Bounds on the spin states of a linear bridge between formally t₂g² and t₂g⁵ ions

The cluster has eight orbitals and 11 electrons, with model parameters in eV:
- ion A: orbitals xz, yz and xy at ε = −1.2, with xz and yz raised by 1; U = 5, J = 0.8
- ligand L: orbitals x and y at ε = 0; no interaction
- ion B: orbitals xz, yz and xy at ε = −12, with xz and yz raised by 1; U = 5, J = 0.8
Each atom has Σ εᵢnᵢ + U Σ nᵢ↑nᵢ↓, plus Kanamori's (U − 5J/2)nᵢnⱼ − 2J Sᵢ·Sⱼ + J(c†ᵢ↑c†ᵢ↓cⱼ↓cⱼ↑ + h.c.) for each pair of its orbitals. The hopping −t Σσ (c†ᵢσ cⱼσ + h.c.) has t = 0.4 for A(xz)–L(x), A(yz)–L(y), B(xz)–L(x) and B(yz)–L(y).

E(S) is this finite model's lowest energy with total spin S, measured from −21.8 eV, the rounded minimum without hopping. Which spin is lowest, and how much of the Hilbert space does a proof need?

Bounds are rounded outwards (lower ones down, upper ones up, after a tiny safety margin that can shift even round values). Differences and percentages come from the printed numbers, and those marked ≤ are rounded up.

Write n(s) for an atom with n electrons and spin s. The atomic multiplets used below are
- A: 1(1/2) at −1.2; 2(1) at 1.2; 2(0) at 2.8; 3(3/2) at 6.2; 3(1/2) at 8.6 and 10.2; 4(1) at 17.8
- L: 0 for any filling
- B: 4(1) at −26.4; 4(0) at −24.8; 5(1/2) at −23; 6(0) at −17

Sort the states of spin S into classes by the multiplet on each atom. If a state's parts have lengths xₖ, then ⟨H⟩ ≥ Σ fₖxₖ² − 2Σ τₖₗxₖxₗ, where fₖ is class k's atomic energy and τₖₗ, for l < k, is the norm of the hopping between two classes. So this comparison matrix's lowest eigenvalue bounds E(S) from below. H also conserves the parity of the electron count in each of {A(xz), L(x), B(xz)}, {A(yz), L(y), B(yz)}, A(xy) and B(xy), so each parity sector can have its own matrix, and E(S) is at least the least of their bounds. Numerically a lowest state lies in (even, even, odd, even) for S = 1/2 and 3/2. There the matrix has 51 classes for S = 1/2 and 28 classes for S = 3/2, of which the table lists the main ones.

class | A L B | f | τ to earlier rows, S = 1/2 | τ to earlier rows, S = 3/2 | x² at the bound, S = 1/2 | true weight
1 | 2(1) 4(0) 5(1/2) | 0 | – | – | 0.979 | 0.981
2 | 2(0) 4(0) 5(1/2) | 1.6 | – | no such state | 0.0009 | <10⁻⁵
3 | 3(3/2) 4(0) 4(1) | 1.6 | – | – | 0.001 | 0.001
4 | 3(3/2) 4(0) 4(0) | 3.2 | no such state | – | – | –
5 | 1(1/2) 4(0) 6(0) | 3.6 | – | no such state | 0.0002 | 0.0002
6 | 3(1/2) 4(0) 4(1) | 4 | – | – | 0.00008 | <10⁻⁵
7 | 3(3/2) 3(1/2) 5(1/2) | 5 | 0.462 to 1, 0.566 to 3 | 0.462 to 1, 0.566 to 3, 0.566 to 4 | 0.009 | 0.009
8 | 3(1/2) 4(0) 4(0) | 5.6 | – | no such state | 0.00004 | 0.00002
9 | 2(1) 3(1/2) 6(0) | 6 | 0.400 to 1, 0.693 to 5 | 0.400 to 1 | 0.005 | 0.005
10 | 3(1/2) 3(1/2) 5(1/2) | 7.4 | 0.432 to 1, 0.632 to 2, 0.566 to 6, 0.566 to 8 | 0.432 to 1, 0.566 to 6 | 0.004 | 0.003
11 | 3(1/2) 3(1/2) 5(1/2) | 9 | 0.283 to 1, 0.283 to 2 | 0.283 to 1 | 0.001 | 0.001
12 | 3(3/2) 2(0) 6(0) | 11 | no such state | 0.566 to 7, 0.400 to 9 | – | –
13 | 3(3/2) 2(1) 6(0) | 11 | 0.566 to 7, 0.653 to 9 | 0.566 to 7, 0.516 to 9 | 0.00008 | 0.00008
14 | 4(1) 2(0) 5(1/2) | 16.6 | 0.566 to 7, 0.400 to 10, 0.346 to 11 | 0.566 to 7, 0.400 to 10, 0.346 to 11 | 0.00003 | 0.00002
the rest | … | … | … | … | 0.0001 | 0.00005

With their entries unrounded, the whole matrices' lowest eigenvalues are at least −0.10833 and −0.10687. Next, keep all states below a cut in f. Alone they give an upper bound. Keeping their coupling to the rest, whose own block is replaced by floors from its comparison matrix, gives a lower bound. For S = 1/2 the cuts keep 4, 25, 63, 208 and 394 of 1008 states. The last row is a verified diagonalization, and the others took 7.3 s in all.

method | E(1/2) | E(3/2)
classes by charge alone | ≥ −0.1594 | ≥ −0.1255
classes by multiplet | ≥ −0.1085 | ≥ −0.1078
classes by multiplet and parity | ≥ −0.1084 | ≥ −0.1069
cut at 1 eV | [−0.109, 0.001] | [−0.107, 0.001]
cut at 3 eV | [−0.109, 0.001] | [−0.107, 0.001]
cut at 6 eV | [−0.1082, −0.0439] | [−0.1067, −0.0433]
cut at 10 eV | [−0.1063, −0.1039] | [−0.1042, −0.1027]
cut at 16 eV | [−0.1058, −0.1052] | [−0.1038, −0.1033]
all states | [−0.10574, −0.10573] | [−0.10380, −0.10379]

For S = 1/2 the multiplet bound in the sector shown misses the last row's upper end by 0.0026 eV, or 2.5% of |E(1/2)|, which measures the gain from hopping. Making the true state's couplings between classes all negative changes nothing, so the slack comes from its parts not attaining the norms and floors. The ground state is a doublet, as the same diagonalization puts the spins not shown at or above 1.480 eV, and the quartet is 1.93 to 1.95 meV higher. Given its upper bound, the rows down to the cut at 10 eV already exclude the other spin shown.

With every hopping scaled, the bound by multiplet and parity and a Lanczos vector give these brackets.

factor | E(1/2) | E(3/2) | width/|E(1/2)|
0.25 | [−0.00649, −0.00647] | [−0.00648, −0.00646] | ≤0.31%
0.5 | [−0.02617, −0.02600] | [−0.02608, −0.02588] | 0.65%
1.5 | [−0.258, −0.243] | [−0.251, −0.234] | 6.2%
2 | [−0.493, −0.447] | [−0.470, −0.418] | 10%